Contact forces on a line: energy bounds for AAABC with masses 3 : 3 : 2

Particles on a continuous line, at zero total momentum, have H = Σpᵢ²/2mᵢ − Σgᵢⱼ δ(xᵢ − xⱼ), with ħ = 1, masses m_A = 3, m_B = 3 and m_C = 2, and couplings g_AA = 0, g_AB = 1, g_AC = 3 and g_BC = 1. Like particles are bosons. Bound the bottom E of the spectrum of AAABC, and test its stability.

Bounds given as decimals are rounded outwards (lower ones down, upper ones up), and decimal values of ε down. Percentages come from the printed numbers.

Pairs. If the kinetic energy is shared out as Σaᵢⱼpᵢⱼ², with pᵢⱼ conjugate to xᵢ − xⱼ, each attractive pair contributes at least −g²/4a. With μ the reduced mass, the naive a = 1/(8μ) drops the pairs' overall motion, and Hall and Post's a = (mᵢ + mⱼ)/(2μΣm) does not. Their optimized version also mixes spectators' momenta into each pᵢⱼ (particles are numbered alphabetically). Percentages are gaps to the best upper bound, relative to its size.
The attractive pairs AB, AC and BC get a = (1/12, 5/48, 5/48) and E ≥ 3 × (−3) + 3 × (−108/5) − 12/5 = −381/5 (193%), or a = (1/7, 25/168, 25/168) and E ≥ 3 × (−7/4) + 3 × (−378/25) − 42/25 ≥ −52.29 (101%). With p₁₄ = (p₁ − p₄)/2 + (1/204)(p₂ + p₃) + (1/12)p₅, p₁₅ = (p₁ − p₅)/2 − (25/152)(p₂ + p₃) − (9/152)p₄ and p₄₅ = (p₄ − p₅)/2 − (13/93)(p₁ + p₂ + p₃), the shares can be a = (0.1217, 0.3097, 0.1118), rounded down, and E ≥ −30.20 (16%).

Orderings. Cut space into the orderings of the particles, and split each contact's g into shares y and y′ for the two orderings that meet there. In one ordering, give the particles numbers u that step up by y from left to right. Completing the squares |∂ᵢΨ + 2mᵢuᵢΨ|², with Σmu shifted to 0, absorbs those shares and leaves the energy ε = −2[Σmu² − (Σmu)²/Σm], so E ≥ min ε. One choice is y = g/2. Another is Barta's, 2mᵢuᵢ = −∂ᵢ ln ψ for ψ = exp(−Σκᵢⱼ|xᵢ − xⱼ|) with κ = μg, and then ε is ψ's local energy. Mirror images are counted together.
Here κ = 0 (AA), 3/2 (AB), 18/5 (AC) and 6/5 (BC).
ordering | ε for y = g/2 | 2mu from ψ | its ε
AAABC | −15/4 | −51/10, −51/10, −51/10, 33/10, 12 | −2541/50
AAACB | −150/7 | −51/10, −51/10, −51/10, 48/5, 57/10 | −2073/50
AABAC | −549/28 | −51/10, −51/10, 3/10, −21/10, 12 | −2271/50
AABCA | −180/7 | −51/10, −51/10, 3/10, 24/5, 51/10 | −939/50
AACAB | −1797/28 | −51/10, −51/10, 12/5, 21/10, 57/10 | −813/50
AACBA | −885/28 | −51/10, −51/10, 12/5, 27/10, 51/10 | −783/50
ABAAC | −453/28 | −51/10, −27/10, −21/10, −21/10, 12 | −2151/50
ABACA | −1749/28 | −51/10, −27/10, −21/10, 24/5, 51/10 | −819/50
ACAAB | −195/4 | −51/10, −24/5, 21/10, 21/10, 57/10 | −849/50
BAAAC | −285/28 | −57/10, −21/10, −21/10, −21/10, 12 | −2181/50
Halving is limited by AACAB, where u = (0, 0, 3/2, 3, 7/2) and E ≥ −2[273/4 − (45/2)²/14] = −1797/28 (146%). Barta's choice is limited by AAABC, and gives E ≥ −2541/50 (95%).

Best shares. Maximizing min ε, with y + y′ ≥ g at each contact, is a convex problem, whose solution is rounded here. The last column compares its multipliers with the orderings' probabilities in the best one-term trial state, each rounded so that they add up to 1.
ordering | y | ε | probability
AAABC | 0, 0, 1.05, 1.76 | −27.22 | 0.070 / 0.054
AAACB | 0, 0, 2.46, −0.76 | −27.21 | 0.104 / 0.088
AABAC | 0, 0.71, −0.05, 2.35 | −27.22 | 0.090 / 0.069
AABCA | 0, 0.86, 0.94, 0.65 | −27.27 | 0.093 / 0.106
AACAB | 0, 1.4, 0.54, 0.32 | −27.19 | 0.111 / 0.133
AACBA | 0, 1.63, 0.06, 0.68 | −27.41 | 0.103 / 0.125
ABAAC | 0.42, 0.29, 0, 2.46 | −27.21 | 0.102 / 0.081
ABACA | 0.52, 0.14, 1.37, 0.54 | −26.87 | 0.107 / 0.125
ACAAB | 0.41, 1.6, 0, 0.48 | −27.20 | 0.114 / 0.133
BAAAC | 0.58, 0, 0, 2.59 | −27.17 | 0.106 / 0.086
So E ≥ −27.41, and with six decimals in y, E ≥ −27.19 (4.4%, 0.08 s).

Upper bounds. The state exp(−Σ c × gap between neighbours) is continuous if each rate c depends only on the two groups that the gap separates, and an ordering then has weight Π1/c, as does its mirror image.
Barta's ψ has c = 51/10 (A|AABC), 57/10 (B|AAAC), 12 (C|AAAB), 51/5 (AA|ABC), 39/5 (AB|AAC), 99/10 (AC|AAB) and 153/10 (BC|AAA), and the weighted mean of its ε gives E ≤ −24.50. Rates (6.5, 6.1, 10, 11, 9.3, 11, 14) give −25.76, and a sum of six such terms gives −26.04 (3.6 s).

Result. The same method bounds the fragments, whose energies are the break-up thresholds. For the whole cluster, −27.19 ≤ E ≤ −26.04. The thresholds obey E(AAAC) ≥ −19.31, E(AABC) ≥ −17.09, E(AAC) + E(AB) ≥ −12.75 and E(ABC) + E(AA) ≥ −8.02, and the rest are no lower than the last, so AAABC is stable by at least 6.7.